A moment bootstrap for the attractive Hubbard model on a chain with four-rings and five sites per cell at n = 1

Spin-½ electrons move on an infinite one-dimensional lattice with sites A, B, C, D and E in each cell. Each cell's bonds, with the far end's cell offset in brackets, are of three types:
  α: A–E, E–A(1)
  β: B–D, C–D
  γ: D–E, E–D(1)
Coordination numbers are 2 for A, 1 for B and C, and 4 for D and E.

  H = −Σ_bonds t T_ij + Σ_sites (U/2) q_i²,

with T_ij = Σ_σ (c†_iσ c_jσ + h.c.) and q_i = n_i − 1. Here t = 1 and U = −4. There is n = 1 electron per site, and e is the ground-state energy per site. Which families of operators raise the lower bound on e most?

Bounds on e are rounded outwards (lower ones down, upper ones up), and a tiny safety margin can shift even round values. Gaps and percentages come from the rounded bounds.

For any operators O_a, the matrix ⟨O_a† O_b⟩ is positive semidefinite. The expectation values (moments) of a ground state averaged over the symmetries of H, particle–hole included, obey this. So the least energy of all symmetric moments that do, and that have the given density, is a lower bound, which a sum of squares certifies. Sites are named by position, so B1 is site B of cell 1. The equations of motion
  [c↑(A1), H] = −[c↑(E0) + c↑(E1)] − 4(n↓(A1) − ½) c↑(A1),
  [c↑(B0), H] = −4(n↓(B0) − ½) c↑(B0) − c↑(D0),
  [c↑(D1), H] = −[c↑(E0) + c↑(B1) + c↑(C1) + c↑(E1)] − 4(n↓(D1) − ½) c↑(D1)
suggest which O to try.

Positive density matrices on single bonds, kept throughout, give e ≥ −3.6001. At that optimum the amplitudes g = ⟨c†_i↑ c_j↑⟩ around site D have Σg² = 4 × 0.4616² ≈ 0.852, above Pauli's limit ⟨n↑⟩(1 − ⟨n↑⟩) = 0.500 × 0.500 ≈ 0.250. Operators are taken from windows: those of radius 0 to 3, counted in bonds, around the site E0 hold 1, 5, 11 and 15 sites. Taking as O every c_i and c†_i in the largest window gives −3.0244. That optimum has Σg² = 2 × 0.2805² + 2 × 0.2071² ≈ 0.243. The site is empty, spin up, spin down or doubly occupied with probabilities 0.457, 0.043, 0.043 and 0.457, for which Cauchy–Schwarz allows 0.043(√0.457 + √0.457)² ≈ 0.079, so no state has these moments. Adding b_iσ = (2n_i,−σ − 1)c_iσ gives −2.6979. With windows of radius 0, 1, 2 and 3 this bound is −3.6001, −2.9942, −2.7059 and −2.6979.

Upper bounds come from trial states. Uncorrelated sites, filled at random so as to minimize just the on-site terms, have energy −2. A BCS state (on-site pair amplitudes up to 0.44) gives e ≤ −2.5144. Matrix-product states of bond dimension 16, 40 and 100 give e ≤ −2.5569, −2.5741 and −2.5790. A gap is the distance from a lower bound to −2.5790, relative to the energy −2 + 2.5790 = 0.5790 gained over the uncorrelated sites.

Each round now tries every remaining family and keeps the best. One-site operators fill the window of radius 3, and the others that of radius 2, which has 12 bonds. Here a pair i, j is a bond; a triple i, j, k is any three connected sites; l is two bonds from i; S is the spin. Adjoints and all spin components are included. The 4-site ρ is the density matrix of the sites A0 B0 D0 E0. A ground state also has ⟨[H, O]⟩ = 0, which is tried for number-conserving O of low degree whose equation needs no new moments. Trials above a size limit were skipped. Each entry is the rise of the rounded lower bound, in percent of the distance 0.1189 from −2.6979 to the upper bound, and 0 stands for anything under 0.05.
family | new moments at first | round 1 | round 2 | round 3 | round 4 | round 5 | round 6
{n_i, n_i², S_i, c†_i c_j} | 201 | 4.3 | 0 | 0 | 0 | 0 | 0.2
{c_i c_i, c_i c_j} | 72 | 4.3 | 0 | 0 | 0 | 0 | 0
q_i c_j | 121 | 14.4 | 12.6 | 2.9 | 0.8 | not tried | not tried
S_i c_j | 147 | 22.5 | 25.3 | kept | kept | kept | kept
c†_i c_j c_j | 118 | 14.1 | 7.8 | 1.5 | 0.7 | not tried | not tried
S_i b_j | 147 | 19.7 | 20.0 | 7.7 | kept | kept | kept
q_i b_j | 121 | 12.6 | 5.5 | 1.3 | 0.6 | not tried | not tried
c†_i c_j c_k | 1252 | 7.6 | not tried | not tried | not tried | not tried | not tried
q_i q_j c_k | 760 | 0 | 0 | not tried | not tried | not tried | not tried
c†_i c_l | 184 | 0 | 0 | 0 | 0 | 0 | 0
c_i c_l | 107 | 0 | 0 | 0 | 0 | 0 | 0
S_i c_l | 277 | 24.1 | kept | kept | kept | kept | kept
4-site ρ | 456 | 0.9 | 1.1 | 1.3 | 2.1 | kept | kept
⟨[H, O]⟩ = 0 | 0 | 2.0 | 0.4 | 0.6 | 0.9 | 1.3 | kept
Most of what q_i c_j offered in round 2 is also supplied by S_i c_j.

In the ladder each row adds to those above it. The last columns are some uncertified means at one optimum. Sums and limits use their unrounded values.
added | moments | largest matrix | seconds for this solve alone | lower bound | gap | q_i² on B and C | T_ij on α | T_ij on β | T_ij on γ | S_i·S_j on γ | Σg² | its Cauchy–Schwarz limit
bonds only | 22 | 4 | <0.1 | −3.6001 | 176% | 0.692 | 1.846 | 1.846 | 1.846 | −0.231 | 0.852 | 0.213
c_i | 31 | 15 | <0.1 | −3.0244 | 77% | 0.914 | 1.004 | 1.122 | 0.828 | −0.043 | 0.243 | 0.079
b_i | 63 | 30 | <0.1 | −2.6979 | 21% | 0.911 | 0.895 | 1.017 | 0.624 | −0.071 | 0.178 | 0.186
S_i c_l | 340 | 66 | 0.1 | −2.6692 | 16% | 0.900 | 0.873 | 0.953 | 0.628 | −0.071 | 0.163 | 0.174
S_i c_j | 596 | 90 | 0.4 | −2.6391 | 10% | 0.892 | 0.896 | 0.942 | 0.647 | −0.028 | 0.163 | 0.191
S_i b_j | 986 | 114 | 1 | −2.6299 | 8.8% | 0.892 | 0.893 | 0.945 | 0.638 | −0.029 | 0.163 | 0.195
4-site ρ | 1377 | 114 | 2 | −2.6274 | 8.4% | 0.891 | 0.893 | 0.949 | 0.627 | −0.029 | 0.162 | 0.195
⟨[H, O]⟩ = 0 | 1377 | 114 | 2 | −2.6259 | 8.1% | 0.886 | 0.905 | 0.973 | 0.598 | −0.026 | 0.163 | 0.196
{n_i, n_i², S_i, c†_i c_j} | 1527 | 114 | 3 | −2.6257 | 8.1% | 0.886 | 0.913 | 0.973 | 0.603 | −0.027 | 0.164 | 0.196
A spin with four neighbours has Σ_j S_i·S_j ≥ −1.5. In the row 'c_i', site D holds a spin with probability 0.086, which allows −0.129, yet the sum is −0.215. The later rows respect this to 0.01 at that site.

From the bound −2.6257 after round 6, leaving out c_i costs 0.0799; b_i costs 0.0210; S_i c_j costs 0.0133; S_i c_l costs 0.0124; S_i b_j costs 0.0099; 4-site ρ costs 0.0030; ⟨[H, O]⟩ = 0 costs 0.0017; {n_i, n_i², S_i, c†_i c_j} costs 0.0002.

The gap 0.0467 of the best bound splits among the terms of H by the difference of their uncertified means:
term | coefficient per site | mean in the bound | in the best trial state | part of the gap
q_i² on A | −0.4 | 0.823 | 0.816 | 0.003
q_i² on B and C | −0.8 | 0.886 | 0.888 | −0.002
q_i² on D | −0.4 | 0.732 | 0.741 | −0.004
q_i² on E | −0.4 | 0.748 | 0.749 | −0.0004
T_ij on α bonds | −0.4 | 0.913 | 0.853 | 0.024
T_ij on β bonds | −0.4 | 0.973 | 0.963 | 0.004
T_ij on γ bonds | −0.4 | 0.603 | 0.549 | 0.022

Result: −2.6257 ≤ e ≤ −2.5790, a gap of 8.1%. The best mean-field energy found, −2.5144, is too high by 0.0646 to 0.1113.